A particle in a polyiamond of 28 triangles

·· ·· ·· ·· ·· ·· ·· ▲A
·· ·· ·· ·· ▲B ▼C ▲D ▼E
▼F ▲G ▼H ▲I ▼J ▲K ▼L ▲M
▲N ▼O ▲P ▼Q ▲R ▼S ▲T ▼U
▼V ·· ·· ▲W ▼X ▲Y ▼Z ▲a
·· ·· ·· ·· ·· ▼b ·· ··

These equilateral triangles of side 1 are joined along their common edges. Bound the lowest eigenvalue λ₁ of the continuum −∇² with hard walls. How much must be known about the higher levels?

Bounds are rounded outwards (lower ones down, upper ones up), and the tabulated levels μ are rounded down and Ritz values up. Gaps come from the printed bounds.

The area is 7√3, so Faber–Krahn gives λ₁ ≥ 1.498. Along the three lattice directions, chord lengths ℓ are at most (5, 4, 4) in K, R and S; (5, 4, 3) in L and X; (4, 4, 3) in H, I, J, Q and T. Each chord costs at least π²/ℓ², |∇ψ|² is 2/3 of the three squared derivatives' sum, and no triangle, listed or not, has a smaller Σ1/ℓ² than the first, so λ₁ ≥ (2π²/3)(1/25 + 1/16 + 1/16) ≥ 1.085.

Crouzeix–Raviart functions are linear on each triangle and match only at edge midpoints. Their lowest level μ obeys μu = 16u − 4s, where s sums u over the other edges of an edge's two triangles. By Collatz–Wielandt, the largest s/u for any positive u on the 32 inner edges bounds μ from below:

edge | u | s | s/u ≤
AE | 6 | 20 | 3.334
BC | 19 | 42 + 23 = 65 | 3.422
BJ | 42 | 19 + 59 + 69 = 147 | 3.500
CD | 23 | 19 + 20 + 41 = 80 | 3.479
DE | 20 | 6 + 23 + 41 = 70 | 3.500
DL | 41 | 23 + 20 + 64 + 36 = 143 | 3.488
FG | 11 | 20 + 19 = 39 | 3.546
GH | 20 | 11 + 19 + 39 = 69 | 3.450
GO | 19 | 11 + 20 + 13 + 21 = 65 | 3.422
HI | 39 | 20 + 59 + 59 = 138 | 3.539
IJ | 59 | 42 + 39 + 59 + 69 = 209 | 3.543
IQ | 59 | 39 + 59 + 42 + 69 = 209 | 3.543
JK | 69 | 42 + 59 + 64 + 80 = 245 | 3.551
KL | 64 | 41 + 69 + 80 + 36 = 226 | 3.532
KS | 80 | 69 + 64 + 80 + 71 = 284 | 3.550
LM | 36 | 41 + 64 + 22 = 127 | 3.528
MU | 22 | 36 + 41 = 77 | 3.500
NO | 13 | 19 + 4 + 21 = 44 | 3.385
NV | 4 | 13 | 3.250
OP | 21 | 19 + 13 + 42 = 74 | 3.524
PQ | 42 | 59 + 21 + 69 = 149 | 3.548
QR | 69 | 59 + 42 + 80 + 64 = 245 | 3.551
RS | 80 | 80 + 69 + 64 + 71 = 284 | 3.550
RX | 64 | 69 + 80 + 31 + 46 = 226 | 3.532
ST | 71 | 80 + 80 + 41 + 51 = 252 | 3.550
TU | 41 | 22 + 71 + 51 = 144 | 3.513
TZ | 51 | 71 + 41 + 42 + 27 = 181 | 3.550
WX | 31 | 64 + 46 = 110 | 3.549
XY | 46 | 64 + 31 + 42 + 25 = 162 | 3.522
YZ | 42 | 51 + 46 + 25 + 27 = 149 | 3.548
Yb | 25 | 46 + 42 = 88 | 3.520
Za | 27 | 51 + 42 = 93 | 3.445

So μ ≥ 16 − 4×245/69 = 124/69, from JK and QR. Liu's bound 1/λ₁ ≤ 1/μ + (0.1893h)² allows for what such functions miss on triangles of side h. With h = 1 it gives λ₁ ≥ 1.688. From above, take a continuous piecewise linear ψ with these values on the lattice with h = 1/2, where dots lie on the wall:

                                 ·
                               ·   ·
                     ·   ·   ·   1   ·
                   ·   5   6   3   ·
 ·   ·   ·   ·   ·   9  12   9   ·
   ·   1   4   7  13  17  16   9   ·
     ·   4   8  13  18  20  15   7   ·
   ·   2   4   7  13  18  17  10   ·
 ·   0   ·   ·   ·  11  14  10   ·
   ·   ·       ·   4   8   7   3   ·
     ·       ·   ·   ·   3   ·   ·   ·
                       ·   ·
                         ·

With Σψ² = 4000 and Σψψ′ = 10250 over neighbouring pairs, λ₁ ≤ 32(12000 − 10250)/(12000 + 10250) ≤ 2.517. On finer meshes, the same two methods give:

h | edges | μ | lower | upper | gap/upper | time
1/2 | 148 | 2.1199 | 2.080 | 2.505 | 17% | 20 ms
1/4 | 632 | 2.218 | 2.207 | 2.354 | 6.2% | 30 ms
1/8 | 2608 | 2.255 | 2.252 | 2.305 | 2.3% | 70 ms
1/16 | 10592 | 2.269 | 2.268 | 2.289 | 0.92% | 0.8 s (also bounding λ₂ to λ₅)

The finest mesh also proves λ₂ ≥ ρ = 4.95. For a normalized trial state u of energy Λ < ρ and a field σ with div σ = −Λu, let η² = ∫|σ − ∇u|². Lehmann–Goerisch gives 1/λ₁ ≤ 1/Λ + ρη²/(Λ²(ρ − Λ)).

degree | triangles | η² | lower | upper Λ | gap/upper | time
2 | 112 | 0.035 | 2.240 | 2.304 | 2.8% | 20 ms
4 | 112 | 0.0081 | 2.268 | 2.2835 | 0.68% | 30 ms
2 | 276, graded | 0.00514 | 2.2735 | 2.2831 | 0.42% | 30 ms
4 | 440, graded | 3.93×10⁻⁵ | 2.278373 | 2.2784468 | 0.0032% | 90 ms

Keep degree 4 without grading, whose lowest Ritz values are 2.284, 4.975, 5.160 and 8.010. With n states, ρ must bound level n + 1 and exceed the n-th of these.

n | source of ρ | ρ | λ₁ ≥ | gap/2.284
1 | two equal discs (Krahn–Szegő) | 2.99 | 2.249 | 1.5%
1 | h = 1/2 | 4.48 | 2.267 | 0.74%
1 | h = 1/4 | 4.82 | 2.268 | 0.70%
1 | h = 1/16 | 4.95 | 2.268 | 0.70%
2 | h = 1/16 | 5.13 | 2.268 | 0.70%
4 | h = 1/16 | 8.65 | 2.272 | 0.53%